Casimir bounds for spins 1/2 on a polyhedron of 4 triangles, 5 quadrilaterals and 1 hexagon

All 11 sites have spin s = 1/2. H = Σ J Sᵢ·Sⱼ over 19 bonds:
J = 2 on 1–2, 1–10, 2–9, 5–6, 6–7, 6–11
J = 1 on 1–3, 2–3, 3–4, 3–8, 4–5, 4–10, 5–10, 7–8, 7–9, 8–9, 9–10, 9–11, 10–11
Bound E₀, the lowest of its 2048 energies, by splitting H into solvable pieces.

Bounds are rounded outwards (lower ones down, upper ones up). Gaps, the slack and its shares come from the printed numbers.

If H is a sum of pieces, E₀ is at least the sum of their lowest eigenvalues. S(A) sums the spins on the sites A, so S(A)² = Σ s(s+1) + 2Σ Sᵢ·Sⱼ. Two such spins of sizes a and b, coupled to c (written a ⊗ b → c), have S(A)·S(B) = [c(c+1) − a(a+1) − b(b+1)]/2. Images are under (1 2)(4 8)(5 7)(9 10).

Minimizing each bond, E₀ ≥ −6×2×(1/2)×(1/2 + 1) − 13×(1/2)×(1/2 + 1) = −18.75. That would need S₉·S(2,7,8,10,11) = −5×0.75 = −3.75, below its minimum −1.75.

A star is a site with some of its neighbours. A linear program shares the couplings among stars:
  0.5 S₉·S(2,7,8,10,11) ≥ −0.5×(1/2)×(5/2 + 1) = −0.875; likewise S₁₀·S(1,4,5,9,11)
  0.5 S₉·S(2,7,8,11) ≥ −0.5×(1/2)×(2 + 1) = −0.75; likewise S₁₀·S(1,4,5,11)
  S₁·S(2,3,10) ≥ −(1/2)×(3/2 + 1) = −1.25; likewise S₂·S(1,3,9)
  2 S₆·S(5,7,11) ≥ −2×(1/2)×(3/2 + 1) = −2.5
  S₄·S(3,5) ≥ −(1/2)×(1 + 1) = −1; likewise S₈·S(3,7)
Pairs in several pieces get their full J: 2×1 = 2 on 1–2; 1 + 2×0.5 = 2 on 1–10; 2×0.5 = 1 on 4–10, 5–10, 9–10, 9–11 (and pairs equivalent by symmetry). So E₀ ≥ −2×0.875 − 2×0.75 − 2×1.25 − 2.5 − 2×1 = −10.25. No weights do better: ⟨Sᵢ·Sⱼ⟩ = −0.25 on 1–2, 1–3, 2–3, 3–4, 3–8, 4–10, 5–6, 5–10, 6–7, 7–9, 8–9, 9–10, 9–11, 10–11; −0.75 on 1–10, 2–9, 4–5, 6–11, 7–8 obeys all such inequalities at this energy. But it makes S(4,5,10)² = 2.25 + 2×(−0.75 − 2×0.25) = −0.25, below its minimum 0.75.

Adding triangles:
  S₃·S(1,2,4,8) ≥ −(1/2)×(2 + 1) = −1.5
  2 S₆·S(5,7,11) ≥ −2×(1/2)×(3/2 + 1) = −2.5
  0.5 S₉·S(2,10,11) ≥ −0.5×(1/2)×(3/2 + 1) = −0.625; likewise S₁₀·S(1,9,11)
  S₁·S(2,10) ≥ −(1/2)×(1 + 1) = −1; likewise S₂·S(1,9)
  0.5 S(4,5,10)² ≥ 0.5×(1/2)×(3/2) = 0.375; likewise S(7,8,9)²
  0.5 S₉·S(2,11) ≥ −0.5×(1/2)×(1 + 1) = −0.5; likewise S₁₀·S(1,11)
Pairs in several pieces get their full J: 2×1 = 2 on 1–2; 1 + 2×0.5 = 2 on 1–10; 2×0.5 = 1 on 9–10, 9–11 (and pairs equivalent by symmetry). Subtract the squares' s(s+1) terms, 3×0.75 = 2.25. So E₀ ≥ −1.5 − 2.5 − 2×0.625 − 2×1 + 2×0.375 − 2×0.5 − 2.25 = −9.75. Bicliques such as S(1,4)·S(3,10) gain nothing.

Any state's mean energy bounds E₀ from above. A collinear state with 2, 4, 6, 8, 10 down frustrates 1–3, 4–10, 7–9, 9–11 and gives −6×0.5 − 9×0.25 + 4×0.25 = −4.25. In a coupled state Sᵢ acts as gᵢS(A) (projection theorem), with g = 1 at first. Joining A to B adds the energy K times the product S(A)·S(B), where K = Σ J gᵢgⱼ over the bonds between them:
  Align S(1,9) to 1: g = 1/2.
  Align S(2,10) to 1: g = 1/2.
  Align S(4,8) to 1: g = 1/2.
  Align S(5,7,11) to 3/2: g = 1/3.
  S₃ with S(4,8), 1/2 ⊗ 1 → 1/2: product (0.75 − 0.75 − 2)/2 = −1, K = 2×1×(1/2) = 1, energy −1; g scales by (0.75 − 1)/0.75 = −1/3 and 4/3.
  S(3,4,8) with S(5,7,11), 1/2 ⊗ 3/2 → 1: product (2 − 0.75 − 3.75)/2 = −1.25, K = 2×1×(1/3)×(2/3) = 4/9, energy −5/9; g scales by (0.75 − 1.25)/2 = −1/4 and 5/4.
  S(1,9) with S(2,10), 1 ⊗ 1 → 0: product (0 − 2 − 2)/2 = −2, K = 3×2×(1/2)×(1/2) + 1×(1/2)×(1/2) = 1.75, energy −3.5.
  S(3,4,5,7,8,11) with S₆, 1 ⊗ 1/2 → 1/2: product (0.75 − 2 − 0.75)/2 = −1, K = 3×2×(5/12) = 2.5, energy −2.5.
So E₀ ≤ −1 − 5/9 − 3.5 − 2.5 = −68/9, with S = 1/2 carried by S(3…8,11).

method | certified E₀ | relative gap to −8.0115
19 bonds | ≥ −18.7500 | 134%
+ 95 stars | ≥ −10.2500 | 28%
+ 4 triangles | ≥ −9.7500 | 22%
+ 5 bicliques | ≥ −9.7500 | 22%
+ mixtures of S(A)², S(B)², S(A)·S(B) on pairs, ≤ 6 connected sites, stars or bicliques (0.3 s) | ≥ −9.0182 | 13%
SDP, ⟨O†O⟩ ≥ 0 for O linear in the spins (31 moments, <0.1 s) | ≥ −13.4181 | 67%
SDP, O quadratic (541 moments, 0.4 s) | ≥ −8.1466 | 1.7%
collinear | ≤ −4.2500 | 47%
coupled | ≤ −7.5555 | 5.7%
diagonalization (blocks ≤ 165, <0.1 s) | −8.0116 to −8.0115 | 0

Uncertified ⟨Sᵢ·Sⱼ⟩, averaged over images, in the ground state (coupled state in brackets): −0.333 (−0.500) on 1–2, −0.066 (0.000) on 1–3, −0.595 (−0.500) on 1–10, −0.457 (−0.500) on 3–4, −0.395 (−0.278) on 4–5, −0.099 (0.000) on 4–10, −0.386 (−0.417) on 5–6, −0.047 (0.000) on 5–10, −0.437 (−0.417) on 6–11, −0.316 (−0.500) on 9–10, −0.052 (0.000) on 9–11. The last split's slack, −8.0115 + 9.75 = 1.7385, divides among its pieces by how far their means in that state (from unrounded correlations) exceed their minima:
piece | mean | minimum | share with images
S₃·S(1,2,4,8) | −1.05 | −1.5 | 26%
0.5 S(4,5,10)² | 0.583 | 0.375 | 24%
0.5 S₉·S(2,11) | −0.324 | −0.5 | 20%
0.5 S₉·S(2,10,11) | −0.482 | −0.625 | 16%
S₁·S(2,10) | −0.928 | −1 | 8%
2 S₆·S(5,7,11) | −2.415 | −2.5 | 5%
Rounding makes the shares total 99%.

Diagonalization finds S = 1/2 for the ground state. It puts other total spins, led by 3/2, above −7.3622, so at least 0.6493 higher.